Ising model on the trellis lattice, with J₁, J₂, J₂′, J₃, J₄ and J₅

The infinite trellis lattice has sites (0,0), (0,1), repeated with periods (2,0) and (1,2), with metric R² = x² + 3y². Each site has a spin σ = ±1, and H = Σ J σᵢσⱼ, counting each pair once, with couplings labelled by symmetry class.

class | R² | example | pairs per site
1 | 3 | (0,0) to (0,1) | 1/2
2 | 4 | (1,−1) to (0,0) | 1
2′ | 4 | (0,0) to (2,0) | 1
3 | 7 | (0,0) to (2,1) | 1
4 | 12 | (3,−1) to (0,0) | 1
5 | 13 | (0,0) to (1,2) | 2

Bound the ground-state energy per site, E₀, for (J₁, J₂, J₂′, J₃, J₄, J₅) = (5, −2, 2, −5, 1, 1), (6, 5, 4, 4, −5, 3), (−5, 5, 3, 1, −4, −2), (3, −2, 3, 2, 1, 3) and (5, −3, 2, 4, −3, −4).

With spatial averages C = ⟨σᵢσⱼ⟩, the energy per site is E = (1/2)J₁C₁ + J₂C₂ + J₂′C₂′ + J₃C₃ + J₄C₄ + 2J₅C₅. An inequality that holds in every state of a small cluster can be averaged over all the cluster's symmetry images. That makes it a linear constraint on these moments in any configuration, periodic or not. Below, a, b, c, … are the values on a cluster's sites, in order, and brackets give the classes of their pairs. Each step adds a constraint that the last optimum violates, and minimizes E again. The steps were picked from a wider search, with the final certificate known.

For (5, −2, 2, −5, 1, 1), E = (5/2)C₁ − 2C₂ + 2C₂′ − 5C₃ + C₄ + 2C₅. Term by term, E ≥ −29/2 at the moments (C₁, C₂, C₂′, C₃, C₄, C₅) = (−1, 1, −1, 1, −1, −1).
On the triangle a (1,−2), b (0,0), c (2,0) [bc in class 2′; ab, ac in 5], ⟨(a+b+c)²⟩ = 3 + 2C₂′ + 4C₅ ≥ 1, as the sum is odd, so L₁ = 1 + C₂′ + 2C₅ ≥ 0. It was −2 at the last optimum; now linear programming gives E ≥ −25/2 at (−1, 1, −1, 1, −1, 0).
On the triangle a (0,0), b (0,1), c (1,2) [ab in 1; bc in 2; ac in 5], (a+b−c)² ≥ 1 gives L₂ = 1 + C₁ − C₂ − C₅ ≥ 0. It was −1; now E ≥ −21/2 at (−1, 1, 1, 1, −1, −1).
On (0,0), (2,0), (0,1) [ac in 1; ab in 2′; bc in 3], (a−b+c)² ≥ 1 gives L₃ = 1 + C₁ − C₂′ − C₃ ≥ 0. It was −2, but (−1, 0, −1, 1, −1, 0) still reaches −21/2.
On (0,0), (−2,1), (1,2) [ab in 3; bc in 4; ac in 5], (b+c−a)² ≥ 1 gives L₄ = 1 − C₃ + C₄ − C₅ ≥ 0. It was −1; now E ≥ −19/2 at (−1, 0, −1, 1, 0, 0).
The certificate is E + 19/2 = (5/2)L₁ + 2L₂ + (1/2)L₃ + L₄ + (7/2)(1 − C₃), in which no term is negative. From above, a search of periodic cells suggests σ = −1 only where 2x − y ≡ 0, 3 mod 8 (4-site cell). Per cell 2 of 2, 2 of 4, 4 of 4, 0 of 4, 2 of 4 and 4 of 8 pairs are antiparallel, which matches the optimum, so E₀ = −19/2.
Relative to the ordering energy (a uniformly random configuration’s energy minus this one’s), 19/2, the gap went 53%, 32%, 11%, 11%, 0, and dropping one constraint reopens it to 53% (L₁), 21% (L₂), 11% (L₃) or 11% (L₄). For general couplings the multipliers are (J₄ + 2J₅ − J₂)/2 on L₁, −J₂ on L₂, (J₄ + 2J₅ − J₂ − 2J₂′)/2 on L₃, J₄ on L₄, (J₁ + 3J₂ + 2J₂′ − J₄ − 2J₅)/2 on (1 + C₁) and (J₂ + 2J₂′ − 2J₃ − 3J₄ − 2J₅)/2 on (1 − C₃). Varying J₃ alone, the proof holds for J₃ ≤ −3/2. Above −3/2 the structure is beaten by σ = −1 only where 2x + 3y ≡ 0, 1, 2 mod 6 (6-site cell), with moments (−1, 1/3, −1/3, 1/3, −1, −1/3).

For (6, 5, 4, 4, −5, 3), E = 3C₁ + 5C₂ + 4C₂′ + 4C₃ − 5C₄ + 6C₅. With L₁ to L₄, E ≥ −21 at (−1, −1, −1, −1, 1, 0).
On (0,0), (2,1), (1,2) [bc in 2; ab in 3; ac in 5], (a+b+c)² ≥ 1 gives L₅ = 1 + C₂ + C₃ + C₅ ≥ 0. It was −1; now E ≥ −17 at (−1, −1, −1, 0, 1, 0).
On the sites of L₃, (a+b+c)² ≥ 1 gives L₆ = 1 + C₁ + C₂′ + C₃ ≥ 0. It was −1; now E ≥ −15 at (−1, −1, −1/3, 1/3, 1, −1/3).
On (1,−1), (0,0), (2,0) [ab, ac in 2; bc in 2′], (a+b+c)² ≥ 1 gives L₇ = 1 + 2C₂ + C₂′ ≥ 0. It was −4/3; now E ≥ −27/2 at (−1, −1/2, 0, 0, 1, −1/2).
On (1,−1), (−2,0), (0,0) [ac in 2; bc in 2′; ab in 4], (a−b+c)² ≥ 1 gives L₈ = 1 + C₂ − C₂′ − C₄ ≥ 0. It was −1/2; now E ≥ −37/3 at (−1/3, −1/3, −1/3, −1/3, 1, −1/3).
On a (0,0), b (2,0), c (0,1), d (2,1), e (1,2) [ac, bd in 1; ce, de in 2; ab, cd in 2′; ad, bc in 3; ae, be in 5], ⟨(a+b+c+d+e)²⟩ = 5 + 4C₁ + 4C₂ + 4C₂′ + 4C₃ + 4C₅ ≥ 1, so L₉ = 1 + C₁ + C₂ + C₂′ + C₃ + C₅ ≥ 0. It was −2/3; now E ≥ −31/3 at (1/3, −1/3, −1/3, −1/3, 1, −1/3).
The certificate is E + 31/3 = L₁ + L₅ + (1/3)L₇ + (1/3)L₈ + 3L₉ + (14/3)(1 − C₄). Take σ = −1 only where x + 3y ≡ 0, 1, 4 mod 6 (12-site cell). Per cell 2 of 6, 8 of 12, 8 of 12, 8 of 12, 0 of 12 and 16 of 24 pairs are antiparallel, which matches the optimum, so E₀ = −31/3.
Relative to the ordering energy, 31/3, the gap went 103%, 65%, 45%, 31%, 19%, 0, and dropping one constraint reopens it to 16% (L₁), 6.5% (L₅), 6.5% (L₇), 3.2% (L₈) or 19% (L₉). As C₃ = −1/3 − (1/2)L₁ + L₅ − (1/6)L₇ − (2/3)L₈ + (2/3)(1 − C₄), any configuration within ε of E₀ has −1/3 − 2ε ≤ C₃ ≤ −1/3 + ε.

For (−5, 5, 3, 1, −4, −2), E = −(5/2)C₁ + 5C₂ + 3C₂′ + C₃ − 4C₄ − 4C₅. With L₁ to L₉, E ≥ −29/2 at (1, 0, −1, −1, 1, 1).
On the sites of L₂, (b+c−a)² ≥ 1 gives L₁₀ = 1 − C₁ + C₂ − C₅ ≥ 0. It was −1; now E ≥ −11 at (0, 0, −1, 0, 1, 1).
On the sites of L₄, (a+b−c)² ≥ 1 gives L₁₁ = 1 + C₃ − C₄ − C₅ ≥ 0. It was −1; now E ≥ −10 at (0, 0, −1, 1, 1, 1).
On the sites of L₈, (b+c−a)² ≥ 1 gives L₁₂ = 1 − C₂ + C₂′ − C₄ ≥ 0. It was −1; now E ≥ −53/6 at (−1/3, −1/3, −1/3, 1, 1, 1).
On the sites of L₁, (b+c−a)² ≥ 1 gives L₁₃ = 1 + C₂′ − 2C₅ ≥ 0. It was −4/3; now E ≥ −17/2 at (1/3, −1/3, −1/3, 1/3, 1, 1/3).
On the sites of L₉, ⟨(c+d+e−a−b)²⟩ = 5 − 4C₁ + 4C₂ + 4C₂′ − 4C₃ − 4C₅ ≥ 1, so L₁₄ = 1 − C₁ + C₂ + C₂′ − C₃ − C₅ ≥ 0. It was −2/3; now E ≥ −49/6 at (1, −1/3, −1/3, −1/3, 1, −1/3).
The certificate is E + 49/6 = (5/3)L₇ + (1/6)L₈ + (5/2)L₁₁ + (3/2)L₁₄ + (1 − C₁) + (4/3)(1 − C₄). Take σ = +1 only where x ≡ 0 mod 3 (6-site cell). Per cell 0 of 3, 4 of 6, 4 of 6, 4 of 6, 0 of 6 and 8 of 12 pairs are antiparallel, which matches the optimum, so E₀ = −49/6.
Relative to the ordering energy, 49/6, the gap went 78%, 35%, 22%, 8.2%, 4.1%, 0, and dropping one constraint reopens it to 4.1% (L₇), 20% (L₁₁) or 4.1% (L₁₄). Dropping just L₈ costs nothing. For general couplings the multipliers are (J₂ + J₂′ + J₃ + 2J₅)/3 on L₇, (2J₂ − 4J₂′ − J₃ − 2J₅)/6 on L₈, (J₃ − 2J₅)/2 on L₁₁, (−J₃ − 2J₅)/2 on L₁₄, (J₃ + 2J₅ − J₁)/2 on (1 − C₁) and (2J₂′ + 4J₅ − J₂ − J₃ − 3J₄)/3 on (1 − C₄). Varying J₅ alone, the proof holds for −3 ≤ J₅ ≤ −3/2. Below −3 the structure is beaten by σ = −1 only where 2x − y ≡ 0, 4, 11, 15 mod 16 (8-site cell), with moments (0, −1/2, 0, 0, 1/2, 1/2).

For (3, −2, 3, 2, 1, 3), E = (3/2)C₁ − 2C₂ + 3C₂′ + 2C₃ + C₄ + 6C₅. With L₁ to L₁₄, E ≥ −19/2 at (−1, 1, 1, −1, −1, −1).
On the sites of L₈, (a+b−c)² ≥ 1 gives L₁₅ = 1 − C₂ − C₂′ + C₄ ≥ 0. It was −2; now E ≥ −15/2 at (−1, 1, 1, −1, 1, −1).
The certificate is E + 15/2 = 3L₁ + L₆ + L₁₅ + (1/2)(1 + C₁) + (1 − C₂) + (1 + C₃). Take σ = −1 only where x + y ≡ 0 mod 2 (4-site cell). Per cell 2 of 2, 0 of 4, 0 of 4, 4 of 4, 0 of 4 and 8 of 8 pairs are antiparallel, which matches the optimum, so E₀ = −15/2.
Relative to the ordering energy, 15/2, the gap went 27%, 0, and dropping one constraint reopens it to 67% (L₁), 6.7% (L₆) or 27% (L₁₅). The simpler choice of σ = −1 only where y ≡ 1 mod 2 (2-site cell) has moments (−1, −1, 1, −1, −1, 1), so the certificate's nonzero terms are L₁ = 4 and 1 − C₂ = 2, and it lies 3·4 + 2 = 14 above the lower bound.

For (5, −3, 2, 4, −3, −4), E = (5/2)C₁ − 3C₂ + 2C₂′ + 4C₃ − 3C₄ − 8C₅. With L₁ to L₁₅, E ≥ −17/2 at (1/3, 1, −1/3, −1, −1/3, 1/3).
On the sites of L₅, (a+b−c)² ≥ 1 gives L₁₆ = 1 − C₂ + C₃ − C₅ ≥ 0. It was −4/3; now E ≥ −15/2 at (−1/3, 1/3, −1/3, −1/3, 1/3, 1/3).
On the sites of L₉, ⟨(a+b+c+d−e)²⟩ = 5 + 4C₁ − 4C₂ + 4C₂′ + 4C₃ − 4C₅ ≥ 1, so L₁₇ = 1 + C₁ − C₂ + C₂′ + C₃ − C₅ ≥ 0. It was −2/3; now E ≥ −7 at (0, 1/2, 0, 0, 1/2, 1/2).
On a (0,0), b (0,1), c (2,1), d (−1,2), e (1,2) [ab in 1; bd, be, ce in 2; bc, de in 2′; ac in 3; cd in 4; ad, ae in 5], ⟨(a+b+c−d−e)²⟩ = 5 + 2C₁ − 6C₂ + 4C₂′ + 2C₃ − 2C₄ − 4C₅ ≥ 1, so L₁₈ = 2 + C₁ − 3C₂ + 2C₂′ + C₃ − C₄ − 2C₅ ≥ 0. It was −1; now E ≥ −69/10 at (−1/5, 1/5, 1/5, −1/5, 1/5, 3/5).
On a (−1,−1), b (1,−1), c (−2,0), d (0,0), e (2,0), f (0,1), g (2,1), k (1,2), add these lines, whose means follow the arrows:
  df + eg → 2C₁
  −(ac + ad + bd + be + gk) → −5C₂
  2ab + de + fg → 4C₂′
  cf + dg + ef → 3C₃
  −(ae + bc) → −2C₄
  −(bg + dk + ek) − 2(af + bf) → −7C₅
  ck − ag → 0, in a further class 8, with R² = 21
Over 2⁸ states the least sum is −5, so L₁₉ = 5 + 2C₁ − 5C₂ + 4C₂′ + 3C₃ − 2C₄ − 7C₅ ≥ 0. It was −4/5; now E ≥ −41/6 at (−1/3, 0, 1/3, −1/3, 0, 2/3).
The certificate is E + 41/6 = (5/3)L₂ + (17/6)L₁₁ + L₁₃ + (1/4)L₁₆ + (2/3)L₁₇ + (1/12)L₁₉. Take σ = −1 only where 2x − y ≡ 0, 3, 4, 7, 11, 20 mod 24 (12-site cell). Per cell 4 of 6, 6 of 12, 4 of 12, 8 of 12, 6 of 12 and 4 of 24 pairs are antiparallel, which matches the optimum, so E₀ = −41/6.
Relative to the ordering energy, 41/6, the gap went 24%, 9.8%, 2.4%, 0.98%, 0, and dropping one constraint reopens it to 9.8% (L₂), 21% (L₁₁), 11% (L₁₃), 1.6% (L₁₆), 3.9% (L₁₇) or 0.98% (L₁₉). The simpler choice of σ = −1 only where y ≡ 1 mod 2 (2-site cell) has moments (−1, −1, 1, −1, −1, 1), so the certificate's nonzero term is L₁₉ = 4, and it lies (1/12)·4 = 1/3 above the lower bound.

The searches whose results were kept took 0.1 s, with candidate clusters and inequalities already listed.